Exactly solvable pieces for the spin-5/2 Heisenberg model on the Kekulé honeycomb lattice, J = (1, 1/2)

Spins 5/2 sit on the infinite Kekulé honeycomb lattice. Its 2D cell has six sites (A1 to A6), and A6(0,−1) is A6 shifted by (0,−1) cells. Each cell's nine bonds form two symmetry classes:
class 1, J₁ = 1: A1–A2, A1–A4, A2–A3, A3–A6, A4–A5, A5–A6 (making hexagons)
class 2, J₂ = 1/2: A1–A6(0,−1), A2–A5(1,−1), A3–A4(1,0) (making dimers)
H = Σ J Sᵢ·Sⱼ counts each bond once, with ħ = 1. Bound the ground-state energy per site, e.

Decimal bounds are rounded outwards (lower ones down, upper ones up). Gaps and percentages come from the printed numbers.

Let cₖ be the mean of ⟨S·S⟩ over class k. The classes have 1 and 1/2 bonds per site, so e = c₁ + (1/4)c₂. An operator inequality on a small piece, averaged over its symmetry copies, constrains c₁ and c₂ in any state. Minimizing e under such constraints gives a lower bound. A piece's sites are numbered as listed, and a sum of spins shares its letter with its quantum number.

Single bonds allow −35/4 ≤ c₁, c₂ ≤ 25/4, so e ≥ −175/16, with the optimum c = (−35/4, −35/4).

Stars.
(a) On the two-arm star {A1, A2, A4}, K = S₂+S₃ and T = S₁+K give S₁·K = (1/2)T(T+1) − (1/2)K(K+1) − 35/8, with minimum −15 at (K, T) = (5, 5/2) (next −25/2 at (4, 3/2), then −23/2 at (5, 7/2)). Its two bonds of class 1 give 2c₁ ≥ −15, which the last optimum's −35/2 violates.
(b) On the three-arm star {A1, A2, A4, A6(0,−1)}, K = S₂+S₃+S₄ and T = S₁+K give S₁·K = (1/2)T(T+1) − (1/2)K(K+1) − 35/8, with minimum −85/4 at (K, T) = (15/2, 5) (next −75/4 at (13/2, 4), then −65/4 at (11/2, 3)). Its bonds 1–2, 1–3 (class 1) and 1–4 (class 2) give 2c₁ + c₂ ≥ −85/4, which the last optimum's −105/4 violates.
By (a) and (b), e = (1/4)(2c₁) + (1/4)(2c₁ + c₂) ≥ −15/4 − 85/16 = −145/16, now at c = (−15/2, −25/4).

Trial states give upper bounds.
Put A2, A4 and A6 down and A1, A3 and A5 up in every cell. Then 6 of 6 and 3 of 3 bonds are antiparallel, so c = (−25/4, −25/4) and e ≤ −125/16 = −7.8125.
On each antiparallel bond, with i up and j down, now apply exp(−2iθ SˣᵢSʸⱼ), and write s = sin θ, u = cos θ. These gates commute, and a partner of spin S shortens a site's mean spin by u^(2S). Summing 2S over a site's partners gives m = 15. With g = uᵐ⁻¹, a gated bond's ⟨S·S⟩ is multiplied by gᵢgⱼ + s(gᵢ + gⱼ):
  c₁ = −(25/4)u²⁸ − (25/2)su¹⁴
  c₂ = −(25/4)u²⁸ − (25/2)su¹⁴
At s = 0.07, c ≈ (−6.68007, −6.68007) and e ≤ −8.3500.

Each row keeps the pieces above it, except in the last column. Gaps run from the exact fractions above to the −8.3500 of the gated state, relative to its magnitude.
pieces added | inequalities kept for these pieces (the strongest for each left side) | e ≥ | gap | e ≥ from these and single bonds
single bonds | 4 | −10.9375 | 31% | −10.9375
stars | 3 | −9.0625 | 8.5% | −9.0625
Of the inequalities kept in all rows together, one isn't printed above, as no bound in the table needs it.

So −9.0625 ≤ e ≤ −8.3500. The gated state leaves slack 1.6399 in (a) and 1.2098 in (b). Multiplied by 1/4 and 1/4, that is 58% and 42% of the gap of 0.7125. With e ≤ −8.3500, the inequalities above force −7.500 ≤ c₁ ≤ −6.162; c₂ ≤ −3.400.

Varying J₂ alone needs no new inequality. The bound is then a broken line:
J₂ | optimal c | e ≥
0 to 1 | (−15/2, −25/4) | −15/2 − (25/8)J₂
1 to 2 | (−25/4, −35/4) | −25/4 − (35/8)J₂